The vorticity at which a superconducting disc nucleates in a uniform field

The linearized Ginzburg–Landau operator H = (−i∇ − A)² acts on the continuum disc r < 1, with ∂ψ/∂r = 0 at r = 1. The field is B = 4, so A_φ = 2r. Which angular factor e^(imφ) has the lowest level E, and what is E?

Bounds are rounded outwards (lower ones down, upper ones up). Gaps come from the printed numbers.

The enclosed flux is Φ = 2r² quanta, and sector m has the potential (m − Φ)²/r². Since 0 ≤ Φ ≤ 2, any m < 0 or m > 2 has a higher potential everywhere than the nearer of those two, and can't be lowest. Put x = r² and write the radial function as r^|m| f(x). For f > 0 obeying the boundary conditions, a sector's lowest level lies within the range of Hf/f (Barta). When its numerator and denominator are expanded in x^j(1 − x)^(n − j), with n the larger degree, Hf/f is a weighted mean of the ratios of their coefficients. Numerical solutions suggest separating the sectors at 1.87.

m = 1: Hf = −4x f″ − 8f′ − (4 − 4x)f, with f′(1) = −½f(1).
  f = 56 − 41x + 20x² − 6x³ + x⁴, f′ = −41 + 40x − 18x² + 4x³,
  Hf/f = (104 − 92x + 44x² + 24x³ − 28x⁴ + 4x⁵)/(56 − 41x + 20x² − 6x³ + x⁴).
The ratios are 104/56 ≈ 1.857, 428/239 ≈ 1.791, 716/416 ≈ 1.721, 644/368 ≈ 1.750, 304/165 ≈ 1.842, 56/30 ≈ 1.867, all below 1.87.

m = 0: Hf = −4x f″ − 4f′ + 4x f, with f′(1) = 0.
  f = 49 − 24x + 16x² − 4x³ + x⁴, f′ = −24 + 32x − 12x² + 4x³,
  Hf/f = (96 − 60x + 48x² − 16x⁴ + 4x⁵)/(49 − 24x + 16x² − 4x³ + x⁴).
The ratios are 96/49 ≈ 1.959, 420/221 ≈ 1.900, 768/410 ≈ 1.873, 744/390 ≈ 1.908, 368/190 ≈ 1.937, 72/38 ≈ 1.895, all above 1.87.

m = 2: Hf = −4x f″ − 12f′ − (8 − 4x)f, with f′(1) = −f(1).
  f = 8 − 7x + 2x², f′ = −7 + 4x,
  Hf/f = (20 + 24x − 44x² + 8x³)/(8 − 7x + 2x²).
The ratios are 20/8 ≈ 2.50, 84/17 ≈ 4.94, 64/12 ≈ 5.33, 8/3 ≈ 2.67, all above 1.87.

So the ground state has m = 1. Polynomials fitted to flatten Hf/f about the numerical energies, checked exactly, for it and for m = 0, which lies about 0.112 higher:
degree | E ≥ | E ≤ | m = 0 level ≥ | ≤ | E's gap/splitting | seconds
3 | 1.75 | 1.86 | 1.876 | 1.947 | 0.98 | 0.008
4 | 1.7989 | 1.8059 | 1.9127 | 1.9154 | 0.063 | 0.009
6 | 1.802444 | 1.802463 | 1.9141759 | 1.9141837 | 1.7e-4 | 0.02
8 | 1.802453920 | 1.802453945 | 1.914179905 | 1.914179917 | 2.2e-7 | 0.03

The candidate sectors' lowest levels are about 1.914 (m = 0), 1.802 (m = 1) and 4.000 (m = 2). The commutator bound H ≥ B would claim 4, which is false here: it omits a boundary term.

The lowest sector as B is scaled:
factor | m | lower | upper
0.3 | 0 | 0.1793 | 0.1794
0.55 | 0 | 0.5972 | 0.5973
0.85 | 0 | 1.4005 | 1.4006
1 | 1 | 1.8024 | 1.8025
1.1 | 1 | 1.8994 | 1.8995